Keeping one direction of a positive remainder for a hindered plane rotor

(a) A plane rotor has H = −d²/dθ² + V with V = −(1/4) cos 2θ − (1/2) cos 3θ, on 2π-periodic functions and in units of its rotational constant. E₀ is its lowest energy. Compare V with a solvable potential, then improve that bound by the Cauchy–Schwarz inequality.
(b) As in (a), with V = −(1/2) cos 2θ − (1/2) cos 3θ.

Bounds are rounded outwards (lower ones down, upper ones up). Percentages come from the rounded numbers as printed.

(a) The ground state has no node, so work among states even in θ. With c = cos θ ∈ [−1, 1], V = −2c³ − c²/2 + 3c/2 + 1/4.

Without V, H₀ has the levels n², with φ = 1 at energy e₀ = 0 and a gap Δ = 1 above it. The remainder P = V + 3/4 is nonnegative,
  V + 3/4 = −2c³ − c²/2 + 3c/2 + 1 = (1 − c)[2(c + 5/8)² + 7/32] ≥ 0
and dropping it gives E₀ ≥ −3/4.

Keep instead P ≥ |Pφ⟩⟨Pφ|/⟨P⟩ and H₀ ≥ e₀ + Δ(1 − |φ⟩⟨φ|). Their sum exceeds e₀ by at least the lower eigenvalue δ of a 2 × 2 matrix on the span of φ and Pφ, with trace Δ + ⟨P²⟩/⟨P⟩ and determinant Δ⟨P⟩. Averaging over the normalized measure, ⟨cⁿ⁺²⟩/⟨cⁿ⟩ = (n + 1)/(n + 2) and odd moments vanish, so ⟨c²⟩ = 1/2, ⟨c⁴⟩ = 3/8 and ⟨c⁶⟩ = 5/16. Then
  ⟨P⟩ = ⟨−2c³ − c²/2 + 3c/2 + 1⟩ = −1/4 + 1 = 3/4
  ⟨P²⟩ = ⟨4c⁶ + 2c⁵ − 23c⁴/4 − 11c³/2 + 5c²/4 + 3c + 1⟩ = 5/4 − 69/32 + 5/8 + 1 = 23/32
  trace = 1 + (23/32)/(3/4) = 47/24 and determinant = 3/4
so E₀ ≥ −3/4 + δ = −3/4 + 47/48 − √((47/48)² − 3/4) = 11/48 − √481/48 > −0.228. From above, φ itself gives E₀ ≤ −3/4 + 3/4 = 0.

So −0.228 ≤ E₀ ≤ 0.000, a gap of 31% of the zero-point energy (0.728). Numerically (uncertified) E₀ ≈ −0.0219. On the same scale the lower bounds −0.750 and −0.228 miss it by 100% and 28%, and the upper by 3.0%. The projection recovers 72% of what dropping P lost.

(b) With c = cos θ ∈ [−1, 1], V = −2c³ − c² + 3c/2 + 1/2.

Without V, H₀ has the levels n², with φ = 1 at energy e₀ = 0 and a gap Δ = 1 above it. The remainder P = V + 1 is nonnegative,
  V + 1 = −2c³ − c² + 3c/2 + 3/2 = (1 − c)[2(c + 3/4)² + 3/8] ≥ 0
and dropping it gives E₀ ≥ −1.

Averaging over the normalized measure, ⟨cⁿ⁺²⟩/⟨cⁿ⟩ = (n + 1)/(n + 2) and odd moments vanish, so ⟨c²⟩ = 1/2, ⟨c⁴⟩ = 3/8 and ⟨c⁶⟩ = 5/16. Then
  ⟨P⟩ = ⟨−2c³ − c² + 3c/2 + 3/2⟩ = −1/2 + 3/2 = 1
  ⟨P²⟩ = ⟨4c⁶ + 4c⁵ − 5c⁴ − 9c³ − 3c²/4 + 9c/2 + 9/4⟩ = 5/4 − 15/8 − 3/8 + 9/4 = 5/4
  trace = 1 + (5/4) = 9/4 and determinant = 1
so E₀ ≥ −1 + δ = −1 + 9/8 − √((9/8)² − 1) = 1/8 − √17/8 > −0.391. From above, φ itself gives E₀ ≤ −1 + 1 = 0.

Take ψ = 1 + c²/3, so that ψ′ = −(2c/3) sin θ. With the same moments,
  norm = ⟨c⁴/9 + 2c²/3 + 1⟩ = 1/24 + 1/3 + 1 = 11/8
  kinetic = ⟨−4c⁴/9 + 4c²/9⟩ = −1/6 + 2/9 = 1/18
  potential = ⟨−2c⁷/9 − c⁶/9 − 7c⁵/6 − 11c⁴/18 − c³ − 2c²/3 + 3c/2 + 1/2⟩ = −5/144 − 11/48 − 1/3 + 1/2 = −7/72
and E₀ ≤ (1/18 − 7/72)/(11/8) = −1/33 < −0.030.

So −0.391 ≤ E₀ ≤ −0.030, a gap of 38% of the zero-point energy (0.954). Numerically (uncertified) E₀ ≈ −0.0461. On the same scale the lower bounds −1.000 and −0.391 miss it by 100% and 36%, and the upper bounds 0.000 and −0.030 by 4.8% and 1.7%. The projection recovers 64% of what dropping P lost. Temple's inequality can't use this φ and this gap, because ⟨P⟩ ≥ Δ.